Extinction rate of a population with dormancy

Each site of an infinite chain is empty (0) or holds a particle (active, A, or dormant, D). Strings of adjacent sites change as follows:
A → 0 at rate 1
A → D at rate 0.75
D → A at rate 0.5
A0 → AA and 0A → AA at rate 0.5 each
AD → AA and DA → AA at rate 1 each
AA → AD and AA → DA at rate 1 each
Bound the gap α above the empty state: the supremum of the rates at which the mean particle number decays exponentially from every finite start.

Bounds are rounded outwards (lower ones down, upper ones up). The percentage width comes from the printed bounds.

Let [w] count the occurrences of a pattern w, with * for any site, and let a prime denote the expected rate of change. Empty sites can be eliminated, as in [A0] = [A] − [AA] − [AD]. Then
[A]′ = −0.75[A] + 0.5[D] − 3[AA] + 0.5[AD] + 0.5[DA]
[D]′ = 0.75[A] − 0.5[D] + 2[AA] − [AD] − [DA]
[AA]′ = [A] − 6.5[AA] + [AD] + [DA] + [A*A] − 3[AAA] + [ADA]
[AD]′ = 1.75[AA] − 3.25[AD] + 0.5[DD] + 0.5[A*D] + [AAA] − 1.5[AAD] − [ADA] + 0.5[ADD]
[DA]′ = 1.75[AA] − 3.25[DA] + 0.5[DD] + [AAA] − [ADA] + 0.5[D*A] − 1.5[DAA] + 0.5[DDA]
[DD]′ = 0.75[AD] + 0.75[DA] − [DD] + [AAD] − [ADD] + [DAA] − [DDA]

Lower bounds. These equations need not close. It is enough to find a combination F, at least a multiple of the particle number, with F′ ≤ −γF in every finite configuration; then α ≥ γ.
- F = [A] + [D] has F′ = −[AA] − 0.5[AD] − 0.5[DA]. On the configurations A, D, AA, AD, DA, DD, −F′/F is 0, 0, 0.50, 0.25, 0.25, 0. In general −F′ = [AA] + 0.5[AD] + 0.5[DA] ≥ 0, which does not show decay.
- F = 40[A] + 50[D] − 12[AA] − 15[AD] − 17[DA] − 18[DD] = 26[A] + 32[D] + 14[0A] + 15[0D] + 2[AA] + 3[D0] has F′ = −4.5[A] − 5[D] + 2[AA] − 6.75[AD] − 0.25[DA] + 2[DD] − 12[A*A] − 7.5[A*D] + 4[AAA] + 4.5[AAD] + 20[ADA] + 10.5[ADD] − 8.5[D*A] + 7.5[DAA] + 9.5[DDA]. On the configurations A, D, AA, AD, DA, DD, −F′/F is 0.11, 0.10, 0.10, 0.22, 0.13, 0.10. In general −F′ − 0.09F = 0.44[A] + 0.12[D] + 0.38[0D] + 2.72[AD] + 0.46[0A0] + 0.46[0AD] + 2.24[0DA] + 12[A0A] + 7.5[A0D] + 7.54[AAA] + 3[AAD] + 5.76[AD0] + 2.76[ADD] + 8.5[D0A] + 0.54[DAA] + 1.24[DDA] ≥ 0, so α ≥ 0.09.

Upper bounds. Ending the process once its particles span more than 2 sites only speeds the decay. The shapes A, D, AA, AD, DA, DD then have the generator G = [[−2.75,0.75,1,0,0,0], [0.5,−0.5,0,0,0,0], [2,0,−6.5,1.75,1.75,0], [0,1,1.5,−3.75,0,0.75], [0,1,1.5,0,−3.75,0.75], [0,0,0,0.5,0.5,−1]]. The vector f = (40, 76, 44, 56, 56, 73) has −Gf = (9, 18, 10, 13.25, 13.25, 17) ≤ 0.237f, so α ≤ 0.237. Widths 1, 2, 3, 5, 7 with f optimized give 0.345, 0.236, 0.180, 0.139, 0.1272 (the last in 2 s).

An F with F′ ≥ −γF likewise gives α ≤ γ. Linear programs over the patterns up to each length, verified in integers, give:
length | α ≥ | α ≤ | seconds
1 | none | 0.588 | 0.2
2 | 0.103 | 0.238 | 0.2
3 | 0.1196 | 0.151 | 0.3
4 | 0.1221 | 0.135 | 0.8
5 | 0.1226 | 0.1286 | 8

So 0.1226 ≤ α ≤ 0.1272, a width of 3.6% of the upper bound. Of the lengths tried, 2 is the first to prove exponential extinction.